The low levels of Be₄H¹⁶⁺ as a piece of the body-centred cubic lattice

Nuclei 1–5, of charges 4, 4, 1, 4, 4, are fixed at (0,0,0), (0,0,2), (1,1,1), (2,2,0) and (2,2,2), in units of 0.6/√3. An electron in ℝ³, at distances r₁, …, r₅ from them, has H = −½Δ − 4/r₁ − 4/r₂ − 1/r₃ − 4/r₄ − 4/r₅ in atomic units. Which levels lie below −14.58, and in what order?

Bounds are rounded outwards (lower ones down, upper ones up). Gaps come from the printed bounds.

The point group D₂h makes the sites within {1,2,4,5} equivalent. Its 8 symmetry sectors are named here by a function that belongs to each, about the centroid, (s) being the invariant one. The second level of (s) is called 2(s). One s orbital on each of the 5 sites spans 2×(s), (z), (x+y) and (z(x+y)), and the 15 p orbitals span 2×(s), 3×(z), 3×(x+y), 2×(x−y), (x²−y²), 2×(z(x+y)), (z(x−y)) and (z(x²−y²)).

The table gives the distances Rᵢⱼ and, from their unrounded values, the potential of the other charges Zⱼ and ⟨H⟩ (rounded up) in each nucleus's own 1s orbital.
site | to 1 | to 2 | to 3 | to 4 | to 5 | Σ Zⱼ/Rᵢⱼ | 1s energy
1 | 0 | 0.693 | 0.6 | 0.980 | 1.2 | 14.9 | −22.7
3 | 0.6 | 0.6 | 0 | 0.6 | 0.6 | 26.7 | −14.3

By Birman–Schwinger, the levels below −(5.4)²/2 are as many as the eigenvalues above 5.4 of Σ ZᵢPᵢₙ/n, where Zᵢ is site i's charge and Pᵢₙ projects on its shell n of Sturmians (hydrogen orbitals with exponent 5.4) in the inner product of −½Δ + 14.58. Past shell N, replacing 1/n by 0 can only lower that count, and by 1/(N+1) only raise it. The larger count is finite once 17/(N+1) < 5.4, from N = 3 on. Interval arithmetic gives these numbers of levels in each sector, and of states in all:
N | (s) | (z) | (x+y) | (x−y) | (z(x+y)) | others | states | time
2 | ≥1 | ≥0 | ≥0 | ≥0 | ≥0 | ≥0 | ≥1 | 6 ms
3 | 1–4 | 0–2 | 1–2 | 0–1 | 0–1 | 0–1 | 2–11 | 20 ms
4 | 1–2 | 1 | 1 | 1 | 0–1 | 0 | 4–6 | 30 ms
6 | 2 | 1 | 1 | 1 | 1 | 0 | 6 | 40 ms
So exactly 6 states, not counting spin, lie below −14.58.

Moving the exponent from 5.4 until a count changes encloses each level E.
level | N=4 (50 ms) | N=8 (0.1 s) | N=16 (3.7 s) | functions | last gap/(−E)
1(s) | [−27.0, −24.1] | [−26.06, −25.75] | [−25.952, −25.906] | 1056 | 0.2%
2(s) | [−17.5, −11.8] | [−16.01, −15.67] | [−15.895, −15.849] | 1056 | 0.3%
1(z) | [−23.4, −17.8] | [−21.27, −20.65] | [−21.059, −20.964] | 1020 | 0.5%
1(x+y) | [−25.3, −19.6] | [−23.76, −23.22] | [−23.581, −23.501] | 1020 | 0.3%
1(x−y) | [−16.2, −14.7] | [−15.892, −15.855] | [−15.8840, −15.8818] | 884 | 0.01%
1(z(x+y)) | [−22.4, −13.0] | [−19.58, −18.60] | [−19.27, −19.11] | 984 | 0.8%
Of 14 pairs of levels in different sectors, these columns order 7, 13 and 13. N = 16 proves 1(s) < 1(x+y) < 1(z) < 1(z(x+y)) < (2(s), 1(x−y), overlapping).

The counts are also what Lehmann's method needs. If (H−λ)(H+14.58) is negative on the span of m independent trial functions of a sector, the top m of its counted levels lie above λ. With Ritz's upper bounds, even-tempered s, p, d and f Gaussians of that symmetry give
1(s) in [−25.93422, −25.93397] and 2(s) in [−15.8791, −15.8772] (159 functions, 4.6 s);
1(x−y) in [−15.8866, −15.8833] (68 functions, 2.6 s).
Taking the better of each pair of bounds, 1(s) < 1(x+y) < 1(z) < 1(z(x+y)) < 1(x−y) < 2(s).

The first excitation, to 1(x+y), costs between 2.35 and 2.44.

With all lengths times 2, N = 16 gives 1(s) in [−16.01, −15.75], 1(x+y) in [−15.87, −15.57], 1(z) in [−15.42, −15.06], 1(z(x+y)) in [−15.35, −14.97], 1(x−y) in [−10.0368, −10.0320] and 2(s) in [−11.97, −11.86]. So on the way 1(x−y) crosses 2(s).